Order of two Bloch levels at R in a tetragonal lattice with space group P4/mmm

A particle in the infinite continuum has H = −∇² + V, with

V = 0.6 C₁ − 0.8 C₂ − 1.5 C₃
C₁ = cos x + cos y
C₂ = cos z
C₃ = cos x cos y cos z

The coordinates are the phases bᵢ·r of the cell's reciprocal basis, so ∇² = ∂x² + ∂y² + 1.5∂z², with energies in units of ħ²b₁²/2m. Reciprocal vectors G = (h, j, l) have integer entries, and |G|² = h² + j² + 1.5l².

At Bloch vector k = (1/2, 0, 1/2), sector A is even under (x, y, z) → (−x, y, z), (x, −y, z) and (x, y, −z). Sector B is even under (−x, y, z) and (−x, −y, z), and odd under (x, y, −z). Bound their lowest levels, E_A and E_B, and Δ = E_B − E_A.

Bounds are rounded outwards (lower ones down, upper ones up), and each term in a sum's upper bound is rounded up. Percentages and bounds on Δ come from the printed numbers.

Term by term, V ≥ v = −(0.6×2 + 0.8×1 + 1.5×1) = −3.5.

Sector A has symmetrized waves of kinetic energy 0.625, 1.625, 2.625, …, of which seven are needed.

function | kinetic energy t | mean square
f₁ = cos(x/2) cos(z/2) | 0.625 | 1/4
f₂ = cos(x/2) cos y cos(z/2) | 1.625 | 1/8
f₃ = cos(3x/2) cos(z/2) | 2.625 | 1/4
f₄ = cos(3x/2) cos y cos(z/2) | 3.625 | 1/8
f₅ = cos(x/2) cos(3z/2) | 3.625 | 1/4
f₆ = cos(x/2) cos y cos(3z/2) | 4.625 | 1/8
f₇ = cos(3x/2) cos y cos(3z/2) | 6.625 | 1/8

C₁f₁ = (1/2) f₁ + f₂ + (1/2) f₃
C₂f₁ = (1/2) f₁ + (1/2) f₅
C₃f₁ = (1/4) f₂ + (1/4) f₄ + (1/4) f₆ + (1/4) f₇
Vf₁ = −0.1 f₁ + 0.225 f₂ + 0.3 f₃ − 0.375 f₄ − 0.4 f₅ − 0.375 f₆ − 0.375 f₇

So f₁ has energy θ = 0.625 − 0.1 = 0.525, and squared couplings (after normalization) w₂ = 0.225²/2 = 0.0253125, w₃ = 0.3² = 0.09, w₄ = 0.375²/2 = 0.0703125, w₅ = 0.4² = 0.16, w₆ = 0.375²/2 = 0.0703125 and w₇ = 0.375²/2 = 0.0703125. W = V − v is nonnegative with mean 3.4 in f₁, so Cauchy–Schwarz gives W ≥ |Wf₁⟩⟨Wf₁|/⟨f₁, Wf₁⟩ (Aronszajn). This rank-one term lifts the lowest level of −∇² + v from −2.875 to at least E, for any E between that and the next level, −1.875, at which Σ w/(t + v − E) ≤ 3.4²/(E + 2.875) − 3.4. At E = −1.88 the left side is 0.0253125/0.005 + 0.09/1.005 + 0.2303125/2.005 + 0.0703125/3.005 + 0.0703125/5.005 ≤ 5.063 + 0.090 + 0.115 + 0.024 + 0.015 = 5.307 and the right is at least 8.218, so E_A ≥ −1.88. V averages 0.3 in f₅, so f₁ + u f₅ has energy (0.525 − 0.8 u + 3.925 u²)/(1 + u²), and u = 0.12 gives E_A ≤ 0.48.

Sector B starts at t = 0.625, 1.625, 2.625, …, of which seven are needed.

function | t | mean square
g₁ = cos(x/2) sin(z/2) | 0.625 | 1/4
g₂ = cos(x/2) cos y sin(z/2) | 1.625 | 1/8
g₃ = cos(3x/2) sin(z/2) | 2.625 | 1/4
g₄ = cos(3x/2) cos y sin(z/2) | 3.625 | 1/8
g₅ = cos(x/2) sin(3z/2) | 3.625 | 1/4
g₆ = cos(x/2) cos y sin(3z/2) | 4.625 | 1/8
g₇ = cos(3x/2) cos y sin(3z/2) | 6.625 | 1/8

C₁g₁ = (1/2) g₁ + g₂ + (1/2) g₃
C₂g₁ = −(1/2) g₁ + (1/2) g₅
C₃g₁ = −(1/4) g₂ − (1/4) g₄ + (1/4) g₆ + (1/4) g₇
Vg₁ = 0.7 g₁ + 0.975 g₂ + 0.3 g₃ + 0.375 g₄ − 0.4 g₅ − 0.375 g₆ − 0.375 g₇

Here θ = 0.625 + 0.7 = 1.325, and w₂ = 0.975²/2 = 0.4753125, w₃ = 0.3² = 0.09, w₄ = 0.375²/2 = 0.0703125, w₅ = 0.4² = 0.16, w₆ = 0.375²/2 = 0.0703125 and w₇ = 0.375²/2 = 0.0703125. Now W has mean 4.2, and E = −1.91 lies between −2.875 and −1.875. The sum is 0.4753125/0.035 + 0.09/1.035 + 0.2303125/2.035 + 0.0703125/3.035 + 0.0703125/5.035 ≤ 13.581 + 0.087 + 0.114 + 0.024 + 0.014 = 13.820, against 4.2²/0.965 − 4.2 ≥ 14.079, so E_B ≥ −1.91. V averages 0.7 in g₂, so g₁ + u g₂ has energy (1.325 + 0.975 u + 1.1625 u²)/(1 + 0.5 u²), and u = −0.72 gives E_B ≤ 0.98.

So far −2.39 ≤ Δ ≤ 2.86, which leaves the order open. Now let P project on a sector's n functions of least kinetic energy, listed above or not. Ritz's upper bound ignores the rest. Schur's lower bound keeps the couplings to them, but lowers V to −3.5 among them. Aronszajn's lowers W = V + 3.5 ≥ 0 to WP(PWP)⁻¹PW, and also bounds the second level, which Temple's inequality needs.

sector | n | Ritz (upper) | Schur | Aronszajn | Temple | (upper − best lower)/splitting | time
A | 1 | 0.53 | −1.89 | −1.88 | no bound | 401% | 5 ms
A | 3 | 0.44 | −0.29 | −0.22 | no bound | 110% | 5 ms
A | 7 | 0.341 | 0.277 | 0.283 | 0.152 | 9.7% | 5 ms
A | 17 | 0.3113 | 0.3091 | 0.3092 | 0.2949 | 0.35% | 5 ms
A | 41 | 0.309741 | 0.309726 | 0.309727 | 0.309504 | 0.0023% | 7 ms
A | 92 | 0.30972919 | 0.30972917 | 0.30972917 | 0.30972898 | 3.3×10⁻⁶% | 17 ms
B | 1 | 1.33 | −2.03 | −1.91 | no bound | 539% | 4 ms
B | 3 | 0.97 | −0.08 | 0.01 | no bound | 160% | 4 ms
B | 7 | 0.931 | 0.875 | 0.878 | 0.832 | 8.8% | 4 ms
B | 17 | 0.91077 | 0.91024 | 0.91025 | 0.90787 | 0.087% | 6 ms
B | 41 | 0.9104009 | 0.9103936 | 0.9103937 | 0.9103185 | 0.0012% | 8 ms

Hence 0.60066451 ≤ Δ ≤ 0.60067173, and A is lower. Among all the levels at this k (uncertified), E_A is band 2 and E_B is band 5.

First-order perturbation theory gives Δ = 0.8. Second order gives 0.525 − 0.0253125/1 − 0.09/2 − 0.2303125/3 − 0.0703125/4 − 0.0703125/6 ≈ 0.349 for A, which is provably too high, by about 6.5% of |Δ|. For B it gives 1.325 − 0.4753125/1 − 0.09/2 − 0.2303125/3 − 0.0703125/4 − 0.0703125/6 ≈ 0.699, which is provably too low, by about 35% of |Δ|.

Against E_B ≈ 0.9104, at n = 7 the Ritz value, 0.9309, is 0.0205 too high and the Schur bound, 0.8751, is 0.0353 too low. The omitted part of the state has mean kinetic energy 6.4 and mean potential −0.6 (uncertified), where the bound assumes −3.5. Giving every omitted function the least of their kinetic energies, 5.625, makes the Schur bound 0.8450, which multiplies its error by 1.9.